Exactly solvable pieces for the spin-3/2 Heisenberg model on a modulated face-centred cubic lattice, J = (1, 1/2, 3/4)

Spins 3/2 sit on an infinite face-centred cubic lattice with a periodic pattern of couplings. Its 3D cell has four sites (A1 to A4), and A2(0,1,0) is A2 shifted by (0,1,0) cells. Each cell's 24 bonds form three symmetry classes:
class 1, J₁ = 1: A1–A2(0,1,0), A1–A3(0,1,0), A1–A4, A2–A3, A2–A4(0,−1,0), A3–A4(0,−1,0) (making tetrahedra)
class 2, J₂ = 1/2: A1–A2(0,0,−1), A1–A3(1,0,0), A1–A4(1,0,−1), A2–A3(1,0,1), A2–A4(1,0,0), A3–A4(0,0,−1) (making tetrahedra)
class 3, J₃ = 3/4: A1–A2, A1–A2(0,1,−1), A1–A3, A1–A3(1,1,0), A1–A4(1,0,0), A1–A4(0,0,−1), A2–A3(1,0,0), A2–A3(0,0,1), A2–A4, A2–A4(1,−1,0), A3–A4, A3–A4(0,−1,−1) (making a connected net)
H = Σ J Sᵢ·Sⱼ counts each bond once, with ħ = 1. Bound the ground-state energy per site, e.

Decimal bounds are rounded outwards (lower ones down, upper ones up). Gaps and percentages come from the printed numbers.

Let cₖ be the mean of ⟨S·S⟩ over class k. The classes have 3/2, 3/2 and 3 bonds per site, so e = (3/2)c₁ + (3/4)c₂ + (9/4)c₃. An operator inequality on a small piece, averaged over its symmetry copies, constrains c₁, c₂ and c₃ in any state. Minimizing e under such constraints gives a lower bound. A piece's sites are numbered as listed, and a sum of spins shares its letter with its quantum number.

Single bonds allow −15/4 ≤ c₁, c₂, c₃ ≤ 9/4, so e ≥ −135/8, with the optimum c = (−15/4, −15/4, −15/4).

Stars.
(a) On the six-arm star {A1, A4, A2(0,1,0), A2(0,0,−1), A3(1,0,0), A3(0,1,0), A4(1,0,−1)}, K = S₂+…+S₇ and T = S₁+K give S₁·K = (1/2)T(T+1) − (1/2)K(K+1) − 15/8, with minimum −15 at (K, T) = (9, 15/2) (next −27/2 at (8, 13/2), then −12 at (7, 11/2)). Its bonds 1–2, 1–3, 1–6 (class 1) and 1–4, 1–5, 1–7 (class 2) give 3c₁ + 3c₂ ≥ −15, which the last optimum's −45/2 violates.
(b) On the nine-arm star {A1, A2, A3, A4, A2(0,1,0), A3(0,1,0), A4(1,0,0), A4(0,0,−1), A2(0,1,−1), A3(1,1,0)}, K = S₂+…+S₁₀ and T = S₁+K give S₁·K = (1/2)T(T+1) − (1/2)K(K+1) − 15/8, with minimum −87/4 at (K, T) = (27/2, 12) (next −81/4 at (25/2, 11), then −75/4 at (23/2, 10)). Its bonds 1–4, 1–5, 1–6 (class 1) and 1–2, 1–3, 1–7, 1–8, 1–9, 1–10 (class 3) give 3c₁ + 6c₃ ≥ −87/4, which the last optimum's −135/4 violates.
(c) On the twelve-arm star {A1, A2, A3, A4, A2(0,1,0), A2(0,0,−1), A3(1,0,0), A3(0,1,0), A4(1,0,0), A4(0,0,−1), A2(0,1,−1), A3(1,1,0), A4(1,0,−1)}, K = S₂+…+S₁₃ and T = S₁+K give S₁·K = (1/2)T(T+1) − (1/2)K(K+1) − 15/8, with minimum −57/2 at (K, T) = (18, 33/2) (next −27 at (17, 31/2), then −51/2 at (16, 29/2)). Its three class-1, three class-2 and six class-3 bonds give 3c₁ + 3c₂ + 6c₃ ≥ −57/2, which the last optimum's −45 violates.
By (a), (b) and (c), e = (1/8)(3c₁ + 3c₂) + (1/4)(3c₁ + 6c₃) + (1/8)(3c₁ + 3c₂ + 6c₃) ≥ −15/8 − 87/16 − 57/16 = −87/8, now at c = (−11/4, −9/4, −9/4).

Simplices.
(d) On the tetrahedron {A1, A2, A3, A4}, T = S₁+S₂+S₃+S₄ gives S₁·S₂ + S₁·S₃ + S₁·S₄ + S₂·S₃ + S₂·S₄ + S₃·S₄ = (1/2)T(T+1) − 15/2, with minimum −15/2 at T = 0 (next −13/2 at 1, then −9/2 at 2). Its bonds 1–4, 2–3 (class 1) and 1–2, 1–3, 2–4, 3–4 (class 3) give 2c₁ + 4c₃ ≥ −15/2, which the last optimum's −29/2 violates.
(e) The tetrahedron {A1, A2(0,0,−1), A3(1,0,0), A4(1,0,−1)} has the levels of (d). Its six bonds of class 2 give 6c₂ ≥ −15/2, which the last optimum's −27/2 violates.
(f) The tetrahedron {A1, A4, A2(0,1,0), A3(0,1,0)} has the levels of (d). Its six bonds of class 1 give 6c₁ ≥ −15/2, which the last optimum's −33/2 violates.
By (d), (e) and (f), e = (9/16)(2c₁ + 4c₃) + (1/8)(6c₂) + (1/16)(6c₁) ≥ −135/32 − 15/16 − 15/32 = −45/8, now at c = (−5/4, −5/4, −5/4).

Complete multipartite pieces gain nothing, as c = (−5/4, −5/4, −5/4) still satisfies all 14 inequalities kept for these pieces, which aren't listed here.

Pieces with weighted inner bonds.
(g) On the 6-site piece {A1, A2, A3, A4, A3(1,0,0), A4(1,0,0)}, K = S₁+S₂, L = S₃+S₄, M = S₅+S₆, N = L+M and T = K+N give 4K·N + 5S₅·S₆ + 5S₃·S₄ + 5S₁·S₂ = 2T(T+1) − 2N(N+1) + (5/2)M(M+1) + (5/2)L(L+1) + (1/2)K(K+1) − 225/4, with minimum −225/4 at (K, L, M, N, T) = (0, 0, 0, 0, 0) and (3, 2, 2, 4, 1) (next −221/4 at (2, 1, 1, 2, 0)). Its two class-1, two class-2 and seven class-3 bonds, counted with their weights, give 8c₁ + 8c₂ + 31c₃ ≥ −225/4, which the last optimum's −235/4 violates.
(h) The 6-site piece {A1, A4, A2, A3, A2(0,1,0), A3(0,1,0)} has the levels of (g). Its seven class-1 and four class-3 bonds, counted with their weights, give 31c₁ + 16c₃ ≥ −225/4, which the last optimum's −235/4 violates.
(i) On the 7-site piece {A1, A4, A2(0,1,0), A3(0,1,0), A2(0,0,−1), A3(1,0,0), A4(1,0,−1)}, K = S₂+S₃+S₄, L = S₅+S₆+S₇, M = K+L and T = S₁+M give 5S₁·M + 3(S₅·S₆ + S₅·S₇ + S₆·S₇) + 3(S₂·S₃ + S₂·S₄ + S₃·S₄) = (5/2)T(T+1) − (5/2)M(M+1) + (3/2)L(L+1) + (3/2)K(K+1) − 345/8, with minimum −105/2 at (K, L, M, T) = (3/2, 3/2, 3, 3/2), (3/2, 5/2, 4, 5/2) and (5/2, 5/2, 5, 7/2) (next −99/2), up to swapping like groups of sites. Its six class-1 and six class-2 bonds, counted with their weights, give 24c₁ + 24c₂ ≥ −105/2, which the last optimum's −60 violates.
By (g), (h) and (i), e = (231/3844)(8c₁ + 8c₂ + 31c₃) + (3/124)(31c₁ + 16c₃) + (345/30752)(24c₁ + 24c₂) ≥ −51975/15376 − 675/496 − 36225/61504 = −10575/1984, now at c = (−145/124, −505/496, −5/4).

Trial states give upper bounds.
Put A3 and A4 down and A1 and A2 up in every cell. Then 4 of 6, 4 of 6 and 8 of 12 bonds are antiparallel, so c = (−3/4, −3/4, −3/4) and e ≤ −27/8 = −3.375.
On each antiparallel bond, with i up and j down, now apply exp(−2iθ SˣᵢSʸⱼ), and write s = sin θ, u = cos θ. These gates commute, and a partner of spin S shortens a site's mean spin by u^(2S). Summing 2S over a site's partners gives m = 24. With g = uᵐ⁻¹, a gated bond's ⟨S·S⟩ is multiplied by gᵢgⱼ + s(gᵢ + gⱼ), and any other's by u^(2S) for each partner that its ends don't share:
  c₁ = (3/4)u²⁴ − (3/2)u⁴⁶ − 3su²³
  c₂ = (3/4)u²⁴ − (3/2)u⁴⁶ − 3su²³
  c₃ = (3/4)u²⁴ − (3/2)u⁴⁶ − 3su²³
At s = 0.06, c ≈ (−0.83505, −0.83505, −0.83505) and e ≤ −3.7577.

Each row keeps the pieces above it, except in the last column. Gaps run from the exact fractions above to the −3.7577 of the gated state, relative to its magnitude.
pieces added | inequalities kept for these pieces (the strongest for each left side) | e ≥ | gap | e ≥ from these and single bonds
single bonds | 6 | −16.8750 | 349% | −16.8750
stars | 22 | −10.8750 | 189% | −10.8750
simplices | 4 | −5.6250 | 50% | −5.6250
complete multipartite pieces | 14 | −5.6250 | 50% | −7.5938
pieces with weighted inner bonds | 768 | −5.3302 | 42% | −5.3302
The last column also rests on:
  c₁ + 3c₂ + 4c₃ ≥ −27/2, from equal weights on the square pyramid {A1, A2, A2(0,0,−1), A3, A3(1,0,0)}
  3c₁ + c₂ + 4c₃ ≥ −27/2, from equal weights on the square pyramid {A1, A2, A2(0,1,0), A4, A4(1,0,0)}
  for complete multipartite pieces, e = (3/32)(c₁ + 3c₂ + 4c₃) + (15/32)(3c₁ + c₂ + 4c₃) ≥ −81/64 − 405/64 = −243/32
Of the inequalities kept in all rows together, 797 aren't printed above, as no bound in the table needs them.

So −5.3302 ≤ e ≤ −3.7577. The gated state leaves slack 17.0027 in (g), 17.0027 in (h) and 12.4176 in (i). Multiplied by 231/3844, 3/124 and 345/30752, that is 65%, 26% and 9% of the gap of 1.5725. With e ≤ −3.7577, single bonds and the lettered inequalities force −1.250 ≤ c₁ ≤ 0.584; −1.250 ≤ c₂ ≤ 1.186; −2.008 ≤ c₃ ≤ −0.524.

Varying J₃ alone also uses:
  3c₁ + 12c₃ ≥ −93/4, from weights 2 (1–2, 1–3, 1–4, 1–5, 1–6, 1–7) and 1 (2–3, 4–5, 6–7) on the three-triangle windmill {A1, A2, A3, A4(1,0,0), A3(1,1,0), A4(0,0,−1), A2(0,1,−1)}
  3c₂ + 12c₃ ≥ −93/4, from weights 2 (1–2, 1–3, 1–4, 1–5, 1–6, 1–7) and 1 (2–3, 4–5, 6–7) on the three-triangle windmill {A1, A2, A4(1,0,0), A3, A4(0,0,−1), A2(0,1,−1), A3(1,1,0)}
The bound is then a broken line:
J₃ | optimal c | e ≥
0 to 4/31 | (−5/4, −15/16, −35/32) | −165/64 − (105/32)J₃
4/31 to 1089/992 | (−145/124, −505/496, −5/4) | −4995/1984 − (15/4)J₃
1089/992 to 47/32 | (−105/92, −615/736, −30/23) | −6885/2944 − (90/23)J₃
47/32 to 63/32 | (1/4, 15/32, −2) | 93/128 − 6J₃
63/32 to 2 | (61/132, 61/132, −271/132) | 183/176 − (271/44)J₃